Second-order bounds on the dipole moment μ_z of cyanoacetylene

Cyanoacetylene, HCCCN, is linear, in the order H–C–C′–C″–N along z. It has C–H = 1.08 Å, C–C′ = 1.21 Å, C′–C″ = 1.38 Å and C″–N = 1.16 Å. Ĥ is the Coulomb Hamiltonian of 8 electrons (18 more are frozen) in 9 orbitals: 1π⁴ 2π⁴ of Hartree–Fock (RHF) in cc-pVDZ, and the lowest 5 of the 8 virtual combinations closest to the STO-3G space. Its rounded integrals define a finite-basis problem, not the continuum one. Energies are in Eh, with totals counted from E(RHF) = −168.560 Eh. The Fock levels are 1π −0.543 (39% on C″), 2π −0.424 (37% on C), 3π 0.184 (35% on C), 10σ 0.431 and 4π 0.436 (33% on C″). Percentages are uncertified weights of orbitals on atoms and, below, of vectors in excitations i → a of the RHF determinant (only the largest are listed).

ψ is the lowest of 1500 ¹A₁ states (in C₂v), and A is the dipole moment μ_z, Σqz over all charges q, about the centre of nuclear charge (in D). Operators are projected on these states. Enclose ⟨A⟩ in ψ with a width quadratic in the error of the trial states φ: configuration interaction truncated by excitation rank. A sharp floor under the second level may be used. Bounds are rounded outwards. Widths are taken from the printed bounds; other table entries, intermediate steps and diagnostics use unrounded values.

As exceptions, shares of the width and ratios quoted in the text come from the printed numbers. The bound s on the sine of φ's angle to ψ is rounded up.

The one-electron matrix of A has the rounded eigenvalues −9.1 (×2), −3.6 (×2), 3.1 (×2), 5.9, 8.9 (×2), and the frozen electrons add −0.7. Filling the unrounded ones from either end with 4 pairs gives A₋ = −52 ≤ A ≤ A₊ = 54. The second ¹A₁ level (87% 2π → 3π), rounded down, is β = 0.170. A verified Cholesky factorization of Ĥ − β plus a rank-one term proves that only ψ lies below it (this step needs the whole matrix, and is not timed below). Let E and a be the means in φ, r = (Ĥ − E)φ, σ = ‖r‖ and f = (A − a)φ. By Temple and Eckart, the sine of φ's angle to ψ is at most s = σ/√(σ² + (β − E)²).

For x ⊥ φ, subtracting [Ĥ, |x⟩⟨φ| − |φ⟩⟨x|] from A leaves ⟨A⟩ unchanged since ψ is an eigenstate (the hypervirial theorem). In φ, the mean becomes a′ = a − 2⟨r, x⟩ and the spread ρ = ‖f − Kx‖, where K is Ĥ − E projected off φ. Splitting ψ along and across φ then puts ⟨A⟩ between a′ ∓ 2sρ + s²(A∓ − a′ ∓ 2σ‖x‖), and solving Kx ≈ f removes the term linear in s.

CISDTQ5 has E = −0.1486 and σ = 0.03721, so s = 0.03721/√(0.03721² + 0.3186²) ≈ 0.117. It has a = −3.79, ‖f‖ = 6.932 and ⟨r, f⟩ = 5.45×10⁻⁵. On f, K has mean 0.56174 and root mean square 0.57152, so the best multiple is x = (0.56174/0.57152²) f = 1.72 f, with ρ = 6.932×√(1 − (0.56174/0.57152)²) ≈ 1.28. With x minimizing ρ among m vectors f, Kf, …:
m | ms | ρ | ‖x‖ | a′ | 2sρ | lower | upper
0 | – | 6.93 | 0 | −3.79 | 1.61 | −6.1 | −1.4
1 | 6 | 1.28 | 11.9 | −3.79 | 0.296 | −4.8 | −2.7
2 | 11 | 0.767 | 12.3 | −3.79 | 0.178 | −4.7 | −2.8
4 | 17 | 0.160 | 12.6 | −3.79 | 0.0372 | −4.5 | −2.9
8 | 25 | 0.0199 | 12.7 | −3.79 | 0.00463 | −4.5 | −2.9
16 | 36 | 0.000292 | 12.7 | −3.79 | 6.78×10⁻⁵ | −4.5 | −2.9

At m = 4 the bounds are −3.79 − 0.0372 − 0.0135×(48.2 + 0.94) and −3.79 + 0.0372 + 0.0135×(57.8 + 0.94). The two terms in ρ are then 4.7% of the width, against 69% at m = 0. The last x is 82% 2π → 3π, 5.0% 2π³ → 3π³ and 4.9% 1π 2π² → 3π² 4π, and its largest contributions to a′ − a are 0.0011 (1π³ 2π³ → 3π³ 4π³), 0.00096 (1π⁴ 2π² → 3π⁴ 4π²) and 0.00095 (1π² 2π⁴ → 3π⁴ 4π²).

Diagonalization gives −3.788, from which these errors are counted. Each row uses the first m within 15% of its best width, and the last column divides its width by 0.268, the distance from RHF's −4.056 to the uncertified true −3.788 (A₋ or A₊ marks a bound no better than that):
φ | dimension | σ | s | error of a | of the last a′ | width at m = 0 | m used | lower | upper | relative width
RHF | 1 | 0.437 | 0.932 | −0.27 | 0.13 | 110 | 0 | A₋ | A₊ | 400
CISD | 87 | 0.163 | 0.470 | 0.015 | −0.010 | 38 | 2 | −17 | 11 | 100
CISDT | 335 | 0.157 | 0.457 | −0.068 | −0.0058 | 36 | 2 | −16 | 10 | 97
CISDTQ | 807 | 0.0401 | 0.126 | 0.00034 | −0.00040 | 5.2 | 4 | −4.7 | −2.8 | 7.1
CISDTQ5 | 1223 | 0.0372 | 0.117 | −0.0042 | −0.00035 | 4.7 | 4 | −4.5 | −2.9 | 6.0
CISDTQ56 | 1445 | 0.00555 | 0.0174 | −9.5×10⁻⁵ | −6.7×10⁻⁶ | 0.53 | 8 | −3.803 | −3.769 | 0.13

For RHF the commutator gains less than 15%. From CISD to CISDTQ56, s falls 27-fold, the plain width 72-fold and the corrected one 820-fold. The RHF value, −4.0555, is first excluded by CISDTQ56, and that proves that correlation in this space raises ⟨A⟩ by 0.252 to 0.287 D. ⟨A⟩ is negative, as CISDTQ is the first to prove, so that the N end is the negative one. Of the uncertified shift, 0.268, changes of occupation (chiefly 1π −0.104, 2π −0.145, 3π +0.160 and 4π +0.087) supply 0.058. The other 0.210 is off-diagonal, A_pq times the density matrix, with its largest terms from 2π–3π (4×4.42×0.00846 ≈ 0.15), 1π–2π (4×5.68×0.00577 ≈ 0.13) and 3π–4π (4×5.94×(−0.00294) ≈ −0.070).

Changing C–H from 1.08 Å, with new orbitals, CISDTQ56 gives:
C–H | RHF | range | s | m | ρ | a′ | lower | upper
0.90 Å | −3.78 | [−51.7, 47.6] | 0.018 | 8 | 0.013 | −3.531 | −3.547 | −3.513
1.30 Å | −4.41 | [−53, 65] | 0.018 | 8 | 0.017 | −4.123 | −4.138 | −4.101
1.50 Å | −4.76 | [−53, 68] | 0.018 | 8 | 0.016 | −4.462 | −4.477 | −4.439
1.70 Å | −5.14 | [−53, 69] | 0.018 | 8 | 0.016 | −4.830 | −4.846 | −4.807

So ⟨A⟩ falls at each step from 0.90 Å to 1.70 Å.